Where the heavier nuclei go in HeH₅⁶⁺ as a piece of the face-centred cubic lattice

Sites 1–6 are fixed at (0,0,1), (1,0,0), (1,1,1), (1,2,0), (2,0,1) and (3,1,1), in units of 1.8/√2. Arrangement I has He on 1; II has He on 2; III has He on 3; IV has He on 4; V has He on 5; VI has He on 6. The other sites hold protons. An electron in ℝ³ has H = −½Δ − Σ Zᵢ/rᵢ in atomic units, Zᵢ being the 6 charges and rᵢ its distances to them. How do I, II, III, IV, V and VI rank by the ground energy E, and by E + U with the nuclear repulsion U?

Bounds are rounded outwards (lower ones down, upper ones up). Differences and the percentage come from the printed bounds.

First, each one's point group, its repulsion, and the upper bound from an atomic orbital exp(−Zᵢrᵢ) on the best site:
I (C₁): U = 9/1.8 + 4/√6.48 + 5/√9.72 + 2/√16.2 is in [8.67200, 8.67201]. Site 1 feels the potential 2/1.8 + 1/2.55 + 1/3.12 + 1/4.02 ≈ 2.07, and gives E ≤ −4.06.
II (C₁): U = 10/1.8 + 4/√6.48 + 5/√9.72 + 1/√16.2 is in [8.97910, 8.97911]. Site 2 feels the potential 3/1.8 + 1/2.55 + 1/3.12 ≈ 2.38, and gives E ≤ −4.37.
III (C₁): U = 11/1.8 + 4/√6.48 + 4/√9.72 + 1/√16.2 is in [9.21391, 9.21392]. Site 3 feels the potential 4/1.8 + 1/2.55 ≈ 2.61, and gives E ≤ −4.60.
IV (C₁): U = 8/1.8 + 4/√6.48 + 7/√9.72 + 1/√16.2 is in [8.50949, 8.50950]. Site 4 feels the potential 1/1.8 + 1/2.55 + 3/3.12 ≈ 1.91, and gives E ≤ −3.90.
V (C₁): U = 10/1.8 + 4/√6.48 + 5/√9.72 + 1/√16.2 is in [8.97910, 8.97911]. Site 5 feels the potential 3/1.8 + 1/2.55 + 1/3.12 ≈ 2.38, and gives E ≤ −4.37.
VI (C₁): U = 8/1.8 + 4/√6.48 + 6/√9.72 + 2/√16.2 is in [8.43719, 8.43720]. Site 6 feels the potential 1/1.8 + 1/2.55 + 2/3.12 + 1/4.02 ≈ 1.84, and gives E ≤ −3.83.

By Lieb's monotonicity theorem, E can't fall if none of the 15 distances shrinks. No matching of equal nuclei does that for any two of I, II, III, IV, V and VI.

Write E = −k²/2. Relative to −½Δ + k²/2, each k/rᵢ has the eigenvalue 1/n on the nth shell of Sturmians (hydrogen orbitals with exponent k) about its site. Raising these to 1/(N+1) past shell N can only strengthen the attraction, and dropping them only weaken it, so finite matrices enclose E (Birman–Schwinger). The table has these enclosures, and how many of the 15 pairs they order.
N | I | II | III | IV | V | VI | by E | by E+U | time
2 | [−6.73, −2.64] | [−6.74, −2.78] | [−6.74, −2.85] | [−6.73, −2.46] | [−6.74, −2.74] | [−6.73, −2.42] | 0 | 0 | 90 ms
4 | [−4.77, −3.69] | [−4.89, −3.95] | [−4.98, −4.15] | [−4.65, −3.57] | [−4.87, −3.93] | [−4.64, −3.48] | 0 | 0 | 0.2 s
6 | [−4.38, −4.02] | [−4.60, −4.32] | [−4.76, −4.53] | [−4.21, −3.88] | [−4.59, −4.30] | [−4.16, −3.78] | 7 | 0 | 0.7 s
8 | [−4.29, −4.12] | [−4.54, −4.41] | [−4.708, −4.607] | [−4.11, −3.95] | [−4.52, −4.39] | [−4.04, −3.86] | 13 | 0 | 4.5 s

N = 8 leaves open II/V, IV/VI in E, and I/II, I/III, I/IV, I/V, I/VI, II/III, II/IV, II/V, II/VI, III/IV, III/V, III/VI, IV/V, IV/VI, V/VI in E + U. The ground state is invariant under its point group, and the same shells give a floor ρ under the second invariant level. So an invariant Gaussian trial function with variance σ² has Temple's E ≥ ⟨H⟩ − σ²/(ρ − ⟨H⟩).
I: 678 functions (15 s) give E ≤ ⟨H⟩ ≤ −4.218835 and σ² ≤ 0.000107; with ρ = −3.55, E(I) ≥ −4.218835 − 0.000107/0.668835 ≥ −4.21900.
II: 678 functions (15 s) give E ≤ ⟨H⟩ ≤ −4.483712 and σ² ≤ 0.000115; with ρ = −3.47, E(II) ≥ −4.483712 − 0.000115/1.013712 ≥ −4.48383.
III: 678 functions (16 s) give E ≤ ⟨H⟩ ≤ −4.667011 and σ² ≤ 0.000132; with ρ = −3.38, E(III) ≥ −4.667011 − 0.000132/1.287011 ≥ −4.66712.
IV: 678 functions (15 s) give E ≤ ⟨H⟩ ≤ −4.041960 and σ² ≤ 9.18×10⁻⁵; with ρ = −3.59, E(IV) ≥ −4.041960 − 9.18×10⁻⁵/0.45196 ≥ −4.04217.
V: 678 functions (15 s) give E ≤ ⟨H⟩ ≤ −4.466328 and σ² ≤ 0.000109; with ρ = −3.53, E(V) ≥ −4.466328 − 0.000109/0.936328 ≥ −4.46645.
VI: 678 functions (15 s) give E ≤ ⟨H⟩ ≤ −3.958515 and σ² ≤ 0.000107; with ρ = −3.59, E(VI) ≥ −3.958515 − 0.000107/0.368515 ≥ −3.95881.

With the best bounds above, the differences in E are II − III in [0.18318, 0.18341], V − II in [0.01726, 0.01751], I − V in [0.24732, 0.24762], IV − I in [0.17666, 0.17704] and VI − IV in [0.08315, 0.08366]. So III < II < V < I < IV < VI. The widest enclosure is 0.042% of the least difference between III and VI, 0.708201. The differences in E + U are IV − I in [0.01414, 0.01454], VI − IV in [0.01084, 0.01137], II − VI in [0.01658, 0.01702], V − II in [0.01725, 0.01752] and III − V in [0.03400, 0.03426]. So I < IV < VI < II < V < III. I beats IV, I beats VI and IV beats VI in spite of more repulsion.